The lowest G° level of three bosons on a centre of charge 18, by projecting the repulsion

Three identical spinless bosons of unit mass and charge −1 move around a fixed charge Z = 18. In the continuum and in atomic units, H = Σᵢ(pᵢ²/2 − 18/rᵢ) + Σᵢ<ⱼ 1/rᵢⱼ. The sector G° has L = 4 and odd parity, with multiplets at E₁ ≤ E₂ ≤ …. Enclose E₁.

Bounds and ranges are rounded outwards (lower ends down, upper ends up), with the blocks' levels rounded down. The shares kept and each step's gap come from the printed numbers.

Without repulsion the orbitals lie at −162/n², and G° begins with 1s2p5g at −208.98; 1s2p6g at −207. So E₁ ≥ −208.98. As Z → ∞ the lowest level becomes 1s2p5g. The hydrogenic Slater integrals of 1s2p5g, in units of Z, are F⁰ = 59/243, G¹ = 112/2187 for 1s2p; F⁰ = 0.04000, G⁴ = 325/3265173504 for 1s5g; F⁰ = 0.03999, F² = 0.002634, G³ = 1.267×10⁻⁴, G⁵ = 8.897×10⁻⁵ for 2p5g.

For a projector P on pair functions, Cauchy–Schwarz gives 1/r₁₂ ≥ P(P r₁₂ P)⁻¹P (Bazley). With a single function this replaces ⟨1/r₁₂⟩ by 1/⟨r₁₂⟩. At Z = 18 the three pairs of 1s2p5g G° are:
pair | number | ⟨1/r₁₂⟩ | ⟨r₁₂⟩ | share kept
1s2p P° | 1 | F⁰ + G¹/3 = 4.678 | 0.2838 | 75%
1s5g G | 1 | F⁰ + G⁴/9 = 0.7200 | 1.530 | 91%
2p5g G° | 1 | F⁰ − F²/5 − G³/21 + G⁵/33 = 0.7103 | 1.554 | 91%
Summed over pairs, that keeps 4.82 of a repulsion of 6.11.

Let P cover all pairs from 1s, 2p, 5g, so that a boson outside this set feels no repulsion. Lower all omitted orbitals of each l to the first of them, written for instance ≥6g (Fox). This comparison Hamiltonian splits into blocks. The inner block, with all three in the set, has two states, starting at −204.160. The others have infinitely degenerate levels. Here are the lowest few, one for each symmetry of the core, which is named by its largest component:
1s2p P° + ≥6g: −198.977 − 162/36 ≥ −203.477
1s + ≥3d, ≥4f: −162.000 − 162/9 − 162/16 ≥ −190.125
1s5g G + ≥3p: −167.827 − 162/9 ≥ −185.827
No such block undercuts −204.160, so E₁ ≥ −204.160.

Next we add hydrogenic shells or compact orbitals r^(l+j) exp(−14.4r), j = 0, 1, …, whose one-boson levels are also replaced by lower bounds. Compact (1,1) means one s and one p in all. At each step E₁ lies above the lesser of the two block columns, and below full CI in the same orbitals, all verified in interval arithmetic. Gaps are relative to 5.878, the best CI energy's rise above −208.98, and times leave out the integrals and the other moves.
step | added | states | inner block's lowest level | lowest other block | CI | gap | seconds | other moves tried, and their gaps
1 | 1s, 2p, 5g | 2 | −204.160 | P° + ≥6g at −203.477 | −202.872 | 22% | 0.04 | –
2 | compact (1,1) | 6 | −203.535 | P° + ≥6g at −202.850 | −202.978 | 9.5% | 0.01 | 3p, 6g: 16%
3 | compact (2,2,1) | 24 | −203.332 | P° + ≥6g at −202.648 | −203.019 | 5.3% | 0.02 | 3p, 6g: 7.0%
4 | 3p, 6g | 72 | −203.300 | P° + ≥7g at −201.450 | −203.090 | 3.6% | 0.02 | compact (3,3,2,1): 4.3%
5 | compact (3,3,2,1) | 233 | −203.250 | P° + ≥7g at −201.400 | −203.092 | 2.7% | 0.08 | 4p, 7g: 3.3%
6 | compact (5,4,3,2) | 556 | −203.222 | P° + ≥7g at −201.371 | −203.093 | 2.2% | 0.1 | 4p, 7g: 2.5%
7 | compact (7,6,5,4,3) | 3256 | −203.181 | P° + ≥7g at −201.341 | −203.095 | 1.5% | 0.3 | 4p, 7g: 2.0%
8 | 4p, 7g | 4156 | −203.176 | P° + ≥8g at −200.566 | −203.100 | 1.3% | 0.4 | –
9 | 5p, 8g | 5200 | −203.173 | P° + ≥9g at −200.034 | −203.102 | 1.2% | 0.7 | –
Thus −203.173 ≤ E₁ ≤ −203.102, from step 9.

These diagnostics are uncertified, and use unrounded values. The last CI state's repulsion of 5.65 comes mainly from the pair symmetries below. The fourth column is the share that the projection misses in each step's own CI state. The last is how far the lowest inner level, whichever state that then is, falls if this symmetry's repulsion is dropped.
symmetry | pairs | repulsion | missed at steps 1–9 | fall
P° | 1.00 | 4.37 | 25%, 7.1%, 3.8%, 3.7%, 2.6%, 2.0%, 1.3%, 1.3%, 1.3% | 4.47
G | 1.00 | 0.643 | 9.2%, 9.2%, 9.2%, 2.6%, 2.6%, 2.6%, 1.1%, 0.63%, 0.48% | 0.660
G° | 1.00 | 0.635 | 9.4%, 9.4%, 9.4%, 3.2%, 3.2%, 3.2%, 1.8%, 1.4%, 1.2% | 0.646
In all 0.066 is missed, 83% of it in P° pairs, against a last gap of 0.071. Traces aside, the CI state (in brackets, the inner block's) has 1.000 (1.000) s, 1.000 (1.000) p and 1.000 (1.000) g bosons, and in unscreened orbitals it includes 95.8% (96.3%) 1s2p5g and 3.4% (3.0%) 1s2p6g.

A core with L = 0 and even parity can't couple with a free boson to G°. The G° continuum starts at the lowest P° level of two bosons, which a separate calculation puts in [−197.979, −197.977]. So E₁ is bound by 5.123 to 5.196. With the inner block's next level in place of its lowest, the lower bound on E₂ first clears −203.102 at step 2, with −202.850, and reaches −201.609 at step 9, which proves E₂ − E₁ ≥ 1.493.

Beyond first order, Δ = E₁ + (129/200)Z² − 0.33933Z lies in [−0.301, −0.229]. Projection and CI at other charges give:
Z = 6 (1s, 2p–3p, 5g–8g + 25 compact): E₁ in [−21.427, −21.414], Δ in [−0.243, −0.229]
Z = 10 (1s, 2p–4p, 5g–8g + 25 compact): E₁ in [−61.369, −61.337], Δ in [−0.263, −0.230]